Certifying the spin gap of the cation of 4-pyrone in the Hubbard model

The neutral parent is C₅H₄O₂, with the SMILES O=C1C=COC=C1. Its seven heavy atoms, numbered in that order, have one π orbital each, and the seven bonds are 1–2–…–7 and 2–7. The Hamiltonian is H = −t Σ hᵢⱼ + Σ εᵢnᵢ + U Σ nᵢ↑nᵢ↓, where hᵢⱼ = Σσ (c†ᵢσ cⱼσ + h.c.) hops along a bond. Here t = 1 and U = 1, so energies are in units of t. The site energy εᵢ is −1 on oxygen 1, −2.5 on oxygen 5, and 0 elsewhere.

For seven π electrons in this finite lattice model, E(S) is the lowest energy with total spin S. Which spin lies lowest, and by how much?

Bounds are rounded outwards (lower ones down, upper ones up, after a tiny safety margin that can shift even round values). Gaps and percentages come from the rounded numbers.

The Hückel levels are −3.2118, −2.0337, −1, −0.8170, 0.6304, 1 and 1.9322, so seven free electrons leave an open shell, with one in the orbital at −0.8170. Atom by atom, the frontier orbital is (0.71, −0.13, −0.41, −0.20, 0.24, −0.20, −0.41) at −0.8170.

S | multiplets | free electrons | E(S) ≤ (numerical eigenvector)
1/2 | 784 | −13.31 | −11.585
3/2 | 392 | −11.68 | −10.089
5/2 | 48 | −8.64 | −7.701
7/2 | 1 | −3.50 | −3.499

The trial states suggest Δ = E(3/2) − E(1/2) ≈ 1.496, but a positive lower bound on Δ needs a lower bound on E(3/2) above −11.585. We minimize ⟨H⟩ over moments for which ⟨A†B⟩ is a positive semidefinite matrix, and verify the dual solution in interval arithmetic. The sector enters as ⟨A†Z⟩ = 0 for Z = Σnᵢ − 7 and the total Sᶻ − S and S⁺, which annihilate a multiplet's top state. Moments are averaged over the symmetry (3↔7, 4↔6). Rung 0 draws A and B from 1, cᵢσ, nᵢ, nᵢ↑nᵢ↓, cᵢ↑cᵢ↓ and the spins Sᵢ, and each later rung adds a family, all together with adjoints, spin-rotated images and i ↔ j.

rung | added | moments | seconds | E(1/2) ≥ | E(3/2) ≥ | Δ ≥ | Δ ≤
0 | – | 178 and 178 | 0.3 | −12.635 | −10.723 | 0.862 | 2.546
1 | nᵢ↓cᵢ↑ on the 7 atoms | 252 and 252 | 0.3 | −11.669 | −10.196 | 1.389 | 1.580
2 | Sᶻᵢcⱼ↑ + S⁻ᵢcⱼ↓ on the 7 bonds | 491 and 491 | 1.1 | −11.616 | −10.124 | 1.461 | 1.527
3 | Sᶻᵢcₖ↑ + S⁻ᵢcₖ↓ on the 8 pairs i, k two bonds apart | 950 and 950 | 4.9 | −11.604 | −10.112 | 1.473 | 1.515
4 | c†ⱼ↓cᵢ↑cᵢ↓ on the 7 bonds | 1410 and 1410 | 10 | −11.600 | −10.104 | 1.481 | 1.511
5 | c†c and cc on all 21 pairs (the D, Q and G conditions) | 2005 and 2005 | 33 | −11.590 | −10.091 | 1.494 | 1.501

Rung 0 is the first to prove Δ > 0, and the last bracket is 0.47% as wide as the expected gap. For the other spins, rung 0 without the condition on S⁺ gives E(S) ≥ −8.008 for all S ≥ 5/2. So the ground state is a doublet, and these bounds put every other spin at least 1.494 higher. Here the sectors are small enough for verified Cholesky factorizations of H − E. With the numerical eigenvectors they give −11.5851 ≤ E(1/2) ≤ −11.5850 and −10.0892 ≤ E(3/2) ≤ −10.0891, so 1.4958 ≤ Δ ≤ 1.4960. The differences of each rung's two lower bounds, 1.473, 1.492, 1.492, 1.496 and 1.499 from rung 1 on, are only estimates. At rung 5, a rotation-invariant mixture with only ⟨S²⟩ ≥ 15/4 has 881 moments and gives E(3/2) ≥ −10.182, a loss of 0.091. Keeping Sᶻ = 3/2 but dropping the condition on S⁺ gives −10.091, with no loss at these digits.

Some uncertified moments at rung 5, beside the symmetry-averaged trial states', are:

moment | S = 1/2, optimum | S = 1/2, trial | S = 3/2, optimum | S = 3/2, trial
⟨Sᶻ₁⟩ | 0.308 | 0.308 | 0.352 | 0.352
⟨Sᶻ₂⟩ | −0.019 | −0.019 | 0.099 | 0.099
⟨Sᶻ₃⟩ | 0.082 | 0.082 | 0.196 | 0.196
⟨Sᶻ₄⟩ | 0.006 | 0.006 | 0.280 | 0.280
⟨Sᶻ₅⟩ | 0.034 | 0.034 | 0.097 | 0.096
⟨h₁₂⟩ | 1.185 | 1.185 | 0.903 | 0.903
⟨h₂₃⟩ | 1.021 | 1.021 | 1.040 | 1.040
⟨h₃₄⟩ | 1.373 | 1.375 | 0.877 | 0.877
⟨h₄₅⟩ | 1.016 | 1.016 | 0.625 | 0.624
electrons per orbital at −2.0337 | 1.978 | 1.979 | 1.977 | 1.977
electrons per orbital at −1.0000 | 1.978 | 1.980 | 1.001 | 1.001
electrons per orbital at −0.8170 | 1.010 | 1.010 | 1.013 | 1.013
electrons per orbital at 0.6304 | 0.016 | 0.015 | 0.996 | 0.997
electrons per orbital at 1.0000 | 0.017 | 0.015 | 0.007 | 0.007